Ground-state energy of a 4:1 mixture of vortices with Z = 1 and 5 in 2 dimensions

Classical vortices of the species P and Q, with charges Z = 1 and 5, fill a plane in the proportions 4:1. The pair energy is −Z_i Z_j ln r. A rigid background of charge density −1 neutralizes them, so a formula unit takes the area 9. Bound E₀, the infimum of the energy per formula unit P₄Q over all periodic arrangements, with any cell.

Bounds are rounded outwards (lower ones down, upper ones up). Gaps and other differences come from the printed bounds.

Spread each charge over a disc of radius a. That can only lower the repulsions, and the smeared system's field energy is nonnegative. Undoing the self-energy and the change in the background's attraction leaves (Z²/2)(ln a − 1/4) − πZa²/4 per particle (Onsager, Lieb and Narnhofer). With one radius for all, the best area is ΣZ²/ΣZ = 29/9, so a = 1.013 and E₀ ≥ −10.70 (bounds use the unrounded a). It's better to let each cover just the background that it neutralizes, which gives Z²(½ ln a − 3/8):
species | a | bound per particle | number
P | 0.56419 | −0.661183 | 4
Q | 1.2616 | −6.470575 | 1
The sum is E₀ ≥ −9.1154.

Neutral crystals can coexist as thick slabs, and their energies add. The table gives Ewald energies per particle. It has the pure crystals and the best compounds tried (overall or for this composition), whose free parameters are tuned within a range.
formula | structure type | if unmixed | change | value, at most
P | triangular | – | – | −0.6605587
Q | triangular | – | – | −6.4549809
PQ | checkerboard | −3.5577698 | −0.0039 | −3.5616797
PQ₂ | double rows (b/a = 3.73) | −4.5235068 | −0.0023 | −4.5257826
PQ₂ | snub square | −4.5235068 | −0.0014 | −4.5248906
P₂Q | double rows (b/a = 2.43) | −2.5920328 | 0.0037 | −2.5883806
P₄Q | squares in squares | −1.8194431 | 0.012 | −1.8079420
The lowest combination with the right composition is 3 P + PQ, with E ≤ −9.10503. Here PQ is p4mm with a = 2.449, P at (0, 0), Q at (1/2, 1/2). This state is 0.01037 above the better smearing bound. Overlaps account (from unrounded values) for 2.3% (P–P), 8.3% (P–Q) and 2.3% (Q–Q), and field energy for the rest.

More generally, replace each pair energy by a smooth h_ij(r) that is no larger. If the matrix of Fourier transforms ĥ_ij(k) is positive semidefinite, the sum of h over all pairs and self-pairs is a sum of squares over k, so keeping k = 0 alone gives E₀ ≥ [Σ n_i n_j ∫(h_ij − v_ij)/9 − Σ n_i h_ii(0)]/2, where n = 4, 1 and v_ij is the true pair energy. A semidefinite program takes h_ij as a Gaussian-smoothed pair energy plus a polynomial in r² times a Gaussian, and interval arithmetic verifies it. Its dual is the relaxed optimum, a set of neighbour shells (uncertified, and counted only above 0.02 neighbours) that no crystal need have. The uniform discs aren't among these functions, which is why a low degree can do worse. The table has the nearest shell of each kind of pair. Gaps are relative to ΣZ² = 29, the coupling of a formula unit.
method | P around P | Q around P | Q around Q | lower bound | gap | seconds (per Gaussian width)
one radius | – | – | – | −10.70 | 5.5% | –
own radii | – | – | – | −9.1154 | 0.036% | –
degree 3 | 6.07 at 1.16 | 21.8 at 2.28 | – | −9.211 | 0.37% | 0.1
degree 7 | 3.19 at 1.06 | 2.06 at 1.78 | 2.01 at 2.49 | −9.1170 | 0.041% | 0.3
degree 15 | 3.3 at 1.07 | 1.92 at 1.76 | 1.67 at 2.44 | −9.10806 | 0.010% | 0.6
degree 25 | 3.24 at 1.07 | 1.96 at 1.76 | 1.57 at 2.44 | −9.10800 | 0.010% | 2.0
So −9.10800 ≤ E₀ ≤ −9.10503. For comparison, P has 6 P around P at 1.07; PQ has 4 P around P at 2.45, 4 Q around P at 1.73 and 4 Q around Q at 2.45.

Do the species mix? For one species with Z = 1 at density 1, the same method proves an energy ε of at least −0.6605588 per particle. By scaling, a fully separated state, whatever its crystals, has E ≥ Σ n Z²(ε + ¼ ln Z) ≥ −9.09722, and the pure crystals above give E ≤ −9.09721. The combination above is lower, so mixing saves between 0.00781 and 0.01079 per formula unit.